Is there a gap in a chain that penalizes one entangled pair state?

Each site of an infinite chain has the states |0⟩, |1⟩, |2⟩, |3⟩, and H = Σhᵢ, where hᵢ acts on 2 consecutive sites as P₁ + P₂, with orthogonal projectors on
P₁: |02⟩ + |11⟩ + 2|20⟩ + 2|33⟩
P₂: the span of |12⟩, |31⟩
Bound Δ, the infimum of the positive spectrum over all finite defects and domain walls between zero-energy states.

All bounds are rounded outwards (lower ones down, upper ones up). The percentage width comes from the printed bounds.

The moves conserve the count N(1) + 2N(2) + N(3). Up to period 3, the repeating patterns on which no term acts are 0, 2, 01, 03, 23, 001, 003, 013, 132 and 223.

Upper bounds. H maps a finite defect in such patterns only to other shapes and positions of it, and any positive level among these is at least Δ (z is the Bloch phase per step, tried at ±1). A search of hundreds of defects for low levels gave these examples:
- …000 2 000…, …000 11 000… and …000 33 000… form a closed class, which travels in steps of 1. On it 10H = [[5+2z+2z⁻¹,1+2z⁻¹,2+4z⁻¹], [1+2z,1,2], [2+4z,2,4]]. At z = −1 there are 2 zero modes, and the next level is 3/5.
- …222 0 222…, …222 11 222… and …222 33 222… form a closed class, which travels in steps of 1. On it 10H = [[5+2z+2z⁻¹,2+z⁻¹,4+2z⁻¹], [2+z,11,2], [4+2z,2,4]]. At z = −1 there is 1 zero mode, and the next level is (8 − √14)/10 ≤ 0.4259.
- …0101 1 1010…, …1010 2 0101…, …1010 02 1010…, …1010 33 1010…, …0101 20 0101… and …0101 33 0101… form a closed class, which travels in steps of 2. On it 10H = [[2,2+z⁻¹,1,2,2,2], [2+z,5,2,4,2z,2z], [1,2,1,2,0,0], [2,4,2,14,0,0], [2,2z⁻¹,0,0,14,4], [2,2z⁻¹,0,0,4,4]]. At z = 1 there are 2 zero modes, and the next level is 1/5.
- …0101 1 2323… reaches more than 1000 shapes. Keeping 3, 10, 40, 200, 1000 of them, always adding the narrowest neighbour (widths up to 2, 3, 5, 7, 11), and minimizing ⟨H²⟩/⟨H⟩, which ignores zero modes, gives Δ ≤ 0.684, 0.430, 0.0805, 0.0504, 0.0503.

On 3 sites, h₁+h₂ splits the strings on which it acts into connected classes:
002 011 020 033 110 200 330: [[1,1,2,2,0,0,0], [1,1,2,2,0,0,0], [2,2,5,4,1,2,2], [2,2,4,4,0,0,0], [0,0,1,0,1,2,2], [0,0,2,0,2,4,4], [0,0,2,0,2,4,4]]/10, eigenvalues 0 (×5), 4/5, 6/5
012 (and 9 more with this spectrum): 1
021 102 111 120 133 201 331: [[1,0,1,0,0,2,2], [0,1,1,2,2,0,0], [1,1,2,2,2,2,2], [0,2,2,14,4,0,0], [0,2,2,4,4,0,0], [2,0,2,0,0,4,4], [2,0,2,0,0,4,14]]/10, characteristic polynomial x³(10x² − 19x + 5)(10x² − 21x + 7), eigenvalues 0 (×3), (19 − √161)/20, (21 − √161)/20, (19 + √161)/20, (21 + √161)/20
022 112 202 211 220 233 332: [[1,1,2,0,0,0,2], [1,11,2,0,0,0,2], [2,2,5,1,2,2,4], [0,0,1,1,2,2,0], [0,0,2,2,4,4,0], [0,0,2,2,4,4,0], [2,2,4,0,0,0,4]]/10, characteristic polynomial x⁴(x − 1)(50x² − 100x + 43), eigenvalues 0 (×4), (10 − √14)/10, 1, (10 + √14)/10
023 113 203 302 311 320 333: [[1,1,2,0,0,0,2], [1,1,2,0,0,0,2], [2,2,4,0,0,0,4], [0,0,0,1,1,2,2], [0,0,0,1,11,2,2], [0,0,0,2,2,4,4], [2,2,4,2,2,4,8]]/10, characteristic polynomial x⁴(x − 1)(50x² − 100x + 37), eigenvalues 0 (×4), (10 − √26)/10, 1, (10 + √26)/10
312: 2

Lower bounds. Let εₘ be the least nonzero level of m consecutive terms with open ends. Terms more than 1 apart commute, so their products are ≥ 0, and ‖h‖ ≤ 1. Squaring the block and adding its translates, as Knabe did, then gives Δ ≥ (mεₘ − 1)/(m − 1), which no length below makes positive. More flexibly, a semidefinite program makes Σᵢⱼhᵢhⱼ/(m − |i − j|) − γΣhᵢ/m + Y⊗1 − 1⊗Y ≥ 0 on the block, where Y acts on the excited states of m − 1 terms, within each class of strings that they connect. Over all translates Y cancels and only distant products are missing, so H² ≥ γH and Δ ≥ γ.
m | largest matrix | εₘ ≥ | in the class of | unknowns in Y | γ | seconds
2 | 7 | 0.3155 | 021 | 3 | fails (≈ −0.14) | 0.02
3 | 28 | 0.0865 | 0022 | 36 | fails (≈ −0.033) | 0.06
4 | 58 | 0.0512 | 00221 | 426 | 0.0100 | 0.7
5 | 232 | 0.0474 | 000222 | 4936 | 0.0257 | 36

What mattered at m = 4. Each version of that inequality is limited by a worst block state (uncertified), whose products at distance 0, 1, … add up to about the best γ, in units of its energy. With Y = 0 it has 12, 38, 38, 12% of its energy on successive terms, whereas Y forces equal shares.
version | % of its energy in the leading parts of h | products by distance | γ
Y = 0 | P₁: 52, P₂: 48 | 1.000, −1.273, 0.014, 0.002 | none
no products beyond distance 1 | P₁: 57, P₂: 43 | 1.000, −1.053 | none
full | P₁: 52, P₂: 48 | 1.0000, −1.0060, 0.0145, 0.0015 | 0.0100

So 0.0257 ≤ Δ ≤ 0.0503, a width of 49% of the upper bound.